A lower bound from overlapping impurity models for an open chain of 12 sites in the attractive Hubbard model

The 12 sites have one orbital each, and the 11 bonds are 1–2–…–12. The Hamiltonian is H = −t Σ hᵢⱼ + U Σ nᵢ↑nᵢ↓, where hᵢⱼ = Σσ (c†ᵢσ cⱼσ + h.c.) hops along a bond. Here t = 1 and U = −2, so energies are in units of t.

We bound E₀, the lowest energy of this finite lattice model with 10 electrons, by writing H as small impurity models plus free electrons.

Bounds are rounded outwards (lower ones down, upper ones up, after a tiny safety margin that can shift even round values). Gaps and their percentages come from the printed numbers.

The one-electron levels are ±1.942, ±1.771, ±1.497, ±1.136, ±0.709 and ±0.241, so 10 free electrons close a shell below a gap of 0.468. The best determinant found gives −18.485 and a Lanczos vector of spin 0 over 627,264 determinants gives E₀ ≤ −19.271. The difference, 0.786, serves as the correlation energy.

Let P be the spin-summed density matrix of free electrons at a temperature τ. For τ = 0.7, the best of seven tried for single sites, the chemical potential is −0.44 and the occupations, each rounded from its full value, are 1.79, 1.74, 1.64, 1.46, 1.19, 0.86, 0.55, 0.32, 0.19, 0.12, 0.08 and 0.06. In P, site i is tied to just one other orbital, its bath fᵢ ∝ Σ Pᵢⱼcⱼ over j ≠ i. Since −2n↑n↓ = −(n − 1)² − (n − 1), we take from H, for each site, the two-orbital piece −(nᵢ − 1)² − vΣσ(c†ᵢσfᵢσ + h.c.) + a(nᵢ − 1) + b(Σσ f†ᵢσfᵢσ − 1), with fᵢ normalized. What remains has no interaction, and the lowest energies of all the parts add up to a lower bound, although the fᵢ overlap. A piece's lowest energy is taken over all electron numbers. Below, fᵢ is row i of 100P, rounded and without its smallest entries, for the first of the equivalent sites; v, a and b are tuned; and the slack is the piece's mean in the symmetry-averaged trial state less its bound.

sites | fᵢ ∝ | v | a | b | energy ≥ | slack
1, 12 | 53c₂ + 7c₃ − 5c₄ | 0.45 | 0.38 | 0.2 | −1.5801 | 0.046
2, 11 | 53c₁ + 47c₃ + 5c₄ − 5c₅ | 0.57 | 0.36 | 0.38 | −1.7453 | 0.056
3, 10 | 48c₄ + 47c₂ + 7c₁ + 6c₅ − 5c₆ | 0.56 | 0.41 | 0.33 | −1.7401 | 0.059
4, 9 | 48c₃ + 48c₅ + 6c₆ − 5c₁ + 5c₂ − 5c₇ | 0.49 | 0.32 | 0.29 | −1.6101 | 0.102
5, 8 | 48c₄ + 48c₆ + 6c₃ + 6c₇ − 5c₂ − 5c₈ | 0.52 | 0.35 | 0.31 | −1.6601 | 0.065
6, 7 | 48c₅ + 48c₇ + 6c₄ + 6c₈ − 5c₃ − 5c₉ | 0.5 | 0.33 | 0.29 | −1.6201 | 0.082

The 12 pieces add up to at least −19.9116. H's one-body matrix less theirs has eigenvalues e = −1.4431, −1.2855, −1.0485, −0.7929, −0.5922, −0.5889, −0.5860, −0.5575, −0.5392, −0.4125, −0.1662 and 0.1123, and the remainder is Σ e(n − 1) over those orbitals, plus (U/2)(10 − 12) = 2. With 10 electrons Σ e(n − 1) is at least −2.425, so E₀ ≥ 2 − 2.425 − 19.9116 = −20.3366. The 12 pieces' slacks add up to 0.820, which is 77% of the 1.0656 between this and the upper bound. The pieces take so much hopping that the gap at the Fermi level shrinks from 0.468 to almost nothing in the remainder.

With P unrounded, τ sets how far the baths reach. A piece can also be a bond with its baths (orthogonalized to it and each other), any one-body terms and tuned shares of U. Each bound is found and verified in about 0.2 s for sites and 0.4 s for bonds, and gaps are shares of the correlation energy.

τ | neighbours' share of Σ Pᵢⱼ², i ≠ j | E₀ ≥ from 12 sites | gap | E₀ ≥ from 11 bonds | gap
0.1 | 83% | −20.975 | 217% | −19.876 | 77%
0.2 | 88% | −20.574 | 166% | −19.865 | 76%
0.3 | 92% | −20.414 | 145% | −19.772 | 64%
0.5 | 96% | −20.308 | 132% | −19.624 | 45%
0.7 | 98% | −20.281 | 128% | −19.576 | 39%
1 | 99% | −20.294 | 130% | −19.613 | 44%
2 | 99.8% | −20.367 | 139% | −19.695 | 54%

At τ = 0.7, the 10 connected triples with their baths (up to six orbitals, 11 s) give E₀ ≥ −19.387, a gap of 15%. Without baths, the bounds and gaps are −24.111 (616%) for sites, −22.169 (369%) for bonds, −20.245 (124%) for triples and −19.683 (52%) for connected sets of four. At best, −19.387 ≤ E₀ ≤ −19.271. At other U, the best of those temperatures give:

U | best determinant | E₀ ≤ | τ | E₀ ≥ from sites | gap | τ | E₀ ≥ from bonds | gap
−0.5 | −15.171 | −15.223 | 0.1 | −15.389 | 319% | 0.1 | −15.281 | 112%
−1 | −16.244 | −16.451 | 0.3 | −16.953 | 243% | 0.1 | −16.624 | 84%
−4 | −24.808 | −26.298 | 2 | −27.692 | 94% | 1 | −26.644 | 23%
−8 | −42.476 | −43.596 | 2 | −44.773 | 105% | 2 | −43.805 | 19%